Lowest level of a dodecomino with hard, free and attractive walls

· · · A · ·
· · B C · ·
· D E F G H
I J K L · ·

In the union of these 12 unit squares, a particle has the energy ∫|∇ψ|² + ∮αψ², so that ∂ψ/∂n + αψ = 0 on the boundary. Here α = −1 along the left of D and the right of AC; α = 0 (free, or Neumann) along the top of GH and the right of H; and α = ∞ (hard, ψ = 0) on every other wall. Bound the lowest eigenvalue λ, in the continuum, and decide its sign. Then bound the probabilities of some well-occupied squares.

Bounds, including those on probabilities, are rounded outwards (lower ones down, upper ones up). Gaps and the probabilities' ranges come from the printed numbers.

Along a straight run of squares, the energy per unit probability is at least the lowest level of an interval with the same length and end coefficients.

direction | runs | length | α at the ends | level ≥
along x | A | 1 | −1, ∞ | 0
along x | BC | 2 | −1, ∞ | −0.917
along x | DEFGH | 5 | −1, 0 | −1.001
along x | IJKL | 4 | ∞, ∞ | 0.616
along y | ACFL | 4 | ∞, ∞ | 0.616
along y | BEK | 3 | ∞, ∞ | 1.096
along y | DJ | 2 | ∞, ∞ | 2.467
along y | G, H | 1 | 0, ∞ | 2.467
along y | I | 1 | ∞, ∞ | 9.869

No square's two runs are cheaper than F's, so slicing gives λ ≥ −0.385.

From above, try a piecewise bilinear ψ with these corner values:

 ·  ·  ·  0  0  ·  ·
 ·  ·  0  0 19  ·  ·
 ·  0  0  7 11  3  1
 0  0  2  4  0  0  0
 0  0  0  0  0  ·  ·

Summed over A to L, ∫|∇ψ|² = (1444 + 196 + 1020 + 16 + 148 + 358 + 454 + 34 + 0 + 16 + 64 + 64)/6 = 1907/3 and ∫ψ² = (1444 + 196 + 3534 + 16 + 448 + 1252 + 652 + 52 + 0 + 16 + 112 + 64)/36 = 3893/18. The integral of ψ² is 1052/3 where α = −1. So λ ≤ 5130/3893 ≤ 1.318.

Hersch's method gives each shared edge its own number p, and adds p∫ψ² over that edge to the energy on one side and −p∫ψ² on the other, which changes nothing in total. Each square then separates into intervals with these Robin coefficients at their ends (α at walls), and λ is at least the lowest square's level. The table gives each interval's two coefficients and its ground state, with rounded constants and coordinates measured within the square, and adds up the exact levels, each rounded down.

square | x ends: ground state | y ends: ground state | level ≥
A | (∞, −1): x | (−0.7, ∞): sin(0.921(1−y)) | 0.847
B | (∞, −1.5): sinh(1.29x) | (−0.1, ∞): sin(1.50(1−y)) | −1.659 + 2.263 = 0.604
C | (1.5, −1): sinh(0.929x + 0.72) | (1, 0.7): cos(1.21y − 0.69) | −0.864 + 1.471 = 0.607
D | (−1, −1.5): cosh(1.81x − 0.62) | (0.9, ∞): sin(1.99(1−y)) | −3.272 + 3.978 = 0.706
E | (1.5, −0.7): sinh(0.445x + 0.31) | (0.9, 0.1): cos(0.898y − 0.79) | −0.198 + 0.805 = 0.607
F | (0.7, 1.3): cos(1.29x − 0.50) | (1.6, −1): sinh(0.917y + 0.65) | 1.658 − 0.841 = 0.817
G | (−1.3, 1.1): cosh(1.32(1−x) + 1.2) | (∞, 0): sin(πy/2) | −1.735 + 2.467 = 0.732
H | (−1.1, 0): cosh(1.28(1−x)) | (∞, 0): sin(πy/2) | −1.647 + 2.467 = 0.820
I | (∞, −3): sinh(2.98x) | (∞, ∞): sin(πy) | −8.909 + 9.869 = 0.960
J | (3, −0.6): sin(0.574x + 0.19) | (∞, −0.9): sin(0.542y) | 0.330 + 0.294 = 0.624
K | (0.6, −0.1): cos(0.613x − 0.77) | (∞, −0.9): sin(0.542y) | 0.375 + 0.294 = 0.669
L | (0.1, ∞): sin(1.63(1−x)) | (∞, −1.6): sinh(1.43y) | 2.663 − 2.031 = 0.632

Hence λ ≥ 0.604, set by B. Subdividing tightens this. Each row below uses the optimal p on its grid for the lower bound, and Rayleigh–Ritz with piecewise biquadratic functions for the upper one. The best trial state's kinetic energy is 2.69. Graded parts grow as 1:3:5:… from both ends.

parts per side | numbers p | functions | lower | upper | gap/kinetic energy | time
1 | 14 | 39 | 0.683 | 0.980 | 11% | 7 ms
2 equal | 76 | 175 | 0.801 | 0.946 | 5.4% | 20 ms
4 graded | 344 | 735 | 0.878 | 0.927 | 1.8% | 40 ms
8 graded | 1456 | 3007 | 0.908 | 0.924 | 0.59% | 0.2 s
16 graded | 5984 | 12159 | 0.9185 | 0.9227 | 0.16% | 0.8 s

The attraction is too weak to pull λ below zero, which the printed certificate is the first to prove.

Add a potential ±v where the ground state has probability P. As a trial state it gives λ(±v) ≤ λ ± vP, so with λ ≤ 0.9227, Hersch's lower bounds on λ(+v) and λ(−v) confine P.

place | v | λ(+v) ≥ | λ(−v) ≥ | proved range of P | best trial state
C | 0.5 | 1.1721 | 0.6382 | 49.8% to 56.9% | 53.5%
A | 0.5 | 0.9938 | 0.8233 | 14.2% to 19.9% | 17.0%
F | 0.5 | 0.9830 | 0.8398 | 12.0% to 16.6% | 14.3%
G | 1 | 0.9552 | 0.8584 | 3.2% to 6.5% | 4.7%